Ground-state bootstrap of a soft mode with two components

On the whole of ℝ², with ħ = 1, H = ½(p_x² + p_y²) + V and
  V = 3(x² + y²) − 0.1(x² + y²)² + 0.25(x² + y²)³.
Bound the ground energy E₀ on both sides.

Bounds, including derived ones, are rounded outwards (lower ones down, upper ones up). Widths, growth factors and percentages come from the printed numbers, and keep two significant digits.

Expanded, V = 0.25x⁶ + 0.75x⁴y² + 0.75x²y⁴ + 0.25y⁶ − 0.1x⁴ − 0.2x²y² − 0.1y⁴ + 3x² + 3y². The ground state is invariant under y → −y, x → −x and (x, y) → (y, x). The partial derivatives of V are
  V_x = 1.5x⁵ + 3x³y² + 1.5xy⁴ − 0.4x³ − 0.4xy² + 6x
  V_y = 1.5x⁴y + 3x²y³ + 1.5y⁵ − 0.4x²y − 0.4y³ + 6y
Stationarity, ⟨[H, O]⟩ = 0, gives
  O = xp_x: ⟨p_x²⟩ = 1.5⟨x⁶⟩ + 3⟨x⁴y²⟩ + 1.5⟨x²y⁴⟩ − 0.4⟨x⁴⟩ − 0.4⟨x²y²⟩ + 6⟨x²⟩
So E₀ = ⟨ε⟩, with ε = x⁶ + 3x⁴y² + 3x²y⁴ + y⁶ − 0.3x⁴ − 0.6x²y² − 0.3y⁴ + 6x² + 6y².

Every state has ⟨O†O⟩ ≥ 0, and the ground state also has ⟨O†[H, O]⟩ ≥ 0, as O cannot lower its energy. For O = ∂_x + W, with a polynomial W, these are ⟨P⟩ ≥ 0 and ⟨N⟩ ≥ 0, where
  P = xV_x + W² − W_x, N = ½V_xx − 2WV_x + 0.5|∇W|², and likewise in the other variables.

From below:
  O = ∂_x + 2.5x + 0.1x³ + 0.1xy²: P₁ = 1.51x⁶ + 3.02x⁴y² + 1.51x²y⁴ + 0.1x⁴ + 0.1x²y² + 11.95x² − 0.1y² − 2.5
  O = ∂_y + 2.5y + 0.1x²y + 0.1y³: P₂ = 1.51x⁴y² + 3.02x²y⁴ + 1.51y⁶ + 0.1x²y² + 0.1y⁴ − 0.1x² + 11.95y² − 2.5
  ε − 0.496P₁ − 0.496P₂ = 0.25104x⁶ + 0.75312x⁴y² + 0.75312x²y⁴ + 0.25104y⁶ − 0.3496x⁴ − 0.6992x²y² − 0.3496y⁴ + 0.1224x² + 0.1224y² + 2.48
This equals 2.48 + Σ vᵀGv, where the positive pivots of G's Gaussian elimination show that it is a sum of squares:
  v = (xy², x³, x), G = [0.25712, 0.24806, −0.1746; 0.24806, 0.25104, −0.1748; −0.1746, −0.1748, 0.1224], pivots ≈ 0.26, 0.012, 3.9×10⁻⁴
  v = (y³, x²y, y), G = [0.25104, 0.248, −0.1748; 0.248, 0.257, −0.175; −0.1748, −0.175, 0.1224], pivots ≈ 0.25, 0.012, 2.4×10⁻⁴
Hence E₀ ≥ 2.48.

From above:
  O = ∂_x + 2.7x: N₃ = −8.1x⁶ − 16.2x⁴y² − 8.1x²y⁴ + 5.91x⁴ + 6.66x²y² + 0.75y⁴ − 33x² − 0.2y² + 6.645
  O = ∂_y + 2.7y: N₄ = −8.1x⁴y² − 16.2x²y⁴ − 8.1y⁶ + 0.75x⁴ + 6.66x²y² + 5.91y⁴ − 0.2x² − 33y² + 6.645
  −ε − 0.194N₃ − 0.194N₄ = 0.5714x⁶ + 1.7142x⁴y² + 1.7142x²y⁴ + 0.5714y⁶ − 0.99204x⁴ − 1.98408x²y² − 0.99204y⁴ + 0.4408x² + 0.4408y² − 2.57826
This equals −2.57826 + Σ vᵀGv:
  v = (xy², x³, x), G = [0.6342, 0.5471, −0.49204; 0.5471, 0.5714, −0.49602; −0.49204, −0.49602, 0.4408], pivots ≈ 0.63, 0.099, 0.0076
  v = (y³, x²y, y), G = [0.5714, 0.54, −0.49602; 0.54, 0.62, −0.5; −0.49602, −0.5, 0.4408], pivots ≈ 0.57, 0.11, 0.0013
Hence E₀ ≤ 2.57826.

Give weight 1 to x and y and weight 3 to each momentum. Both conditions, for all O up to a total weight, and stationarity, for products of two such O, form a semidefinite program in the moments. Its least and greatest ⟨H⟩ bound E₀, and its duals are checked exactly. The width between the bounds is relative to the zero-point energy, E₀ − min V ≈ 2.51.

constraints | free moments | lower | upper | width | seconds
⟨V⟩ with position moments only | 5 | −0.0001 | none | — | 0.02
weight 3, without ⟨O†[H, O]⟩ ≥ 0 | 5 | 2.480 | none | — | 0.03
weight 3 (12 operators) | 7 | 2.480 | 2.574 | 0.037 | 0.06
weight 4 (21 operators) | 12 | 2.5024 | 2.5113 | 0.0035 | 0.09
weight 5 (33 operators) | 18 | 2.505636 | 2.50598 | 1.4×10⁻⁴ | 0.1
weight 6 (51 operators) | 24 | 2.5056618 | 2.5056682 | 2.5×10⁻⁶ | 0.2
weight 7 (75 operators) | 33 | 2.50566342 | 2.50566344 | 8.0×10⁻⁹ | 0.6

Trial states give E₀ ≤ 2.50650 (Hartree product) and E₀ ≤ 2.50566343 (44 oscillator states a variable). The bootstrap's upper bound passes the first at weight 5.

With constraints left out at weight 4, each bound's distance from the opposite end of the best interval, [2.50566342, 2.50566343], grows by the factor in brackets:

restriction | lower | upper
momenta appear in no product | 2.480 (×7.9) | 2.574 (×12)
no O above weight 3 mixes variables | 2.482 (×7.3) | 2.560 (×9.6)
⟨O†O⟩ only without momenta | 1.42 (×330) | 2.574 (×12)
⟨O†[H, O]⟩ ≥ 0 only to weight 3, stationarity kept | 2.480 (×7.9) | 2.5135 (×1.4)
⟨O†O⟩ only to weight 3 | 2.480 (×7.9) | 2.574 (×12)

The same constraints bound other means. The further columns are uncertified.

mean of | certified at weight 4 | a loose optimum at weight 3, without ⟨O†[H, O]⟩ ≥ 0 | Hartree product state
x² | [0.1896, 0.1913] | 0.19 | 0.19
x²y² | [0.0347, 0.0377] | 0.038 | 0.036
x⁴ | [0.1054, 0.1105] | 0.11 | 0.11
p_x² | [1.3120, 1.3184] | 1.28 | 1.32

The variance of x is at least 0.189, so the dipole sum rule makes its polarizability at least 4 × 0.189² ≥ 0.142. A Gaussian with variances 0.19 and 0.19 gives E₀ ≤ 2.50922, above the best upper bound by 0.14% of the zero-point energy. The harmonic approximation min V + ½Σω, with min V ≈ 0 and ω ≈ 2.449, 2.449, gives 2.449, which is provably too low.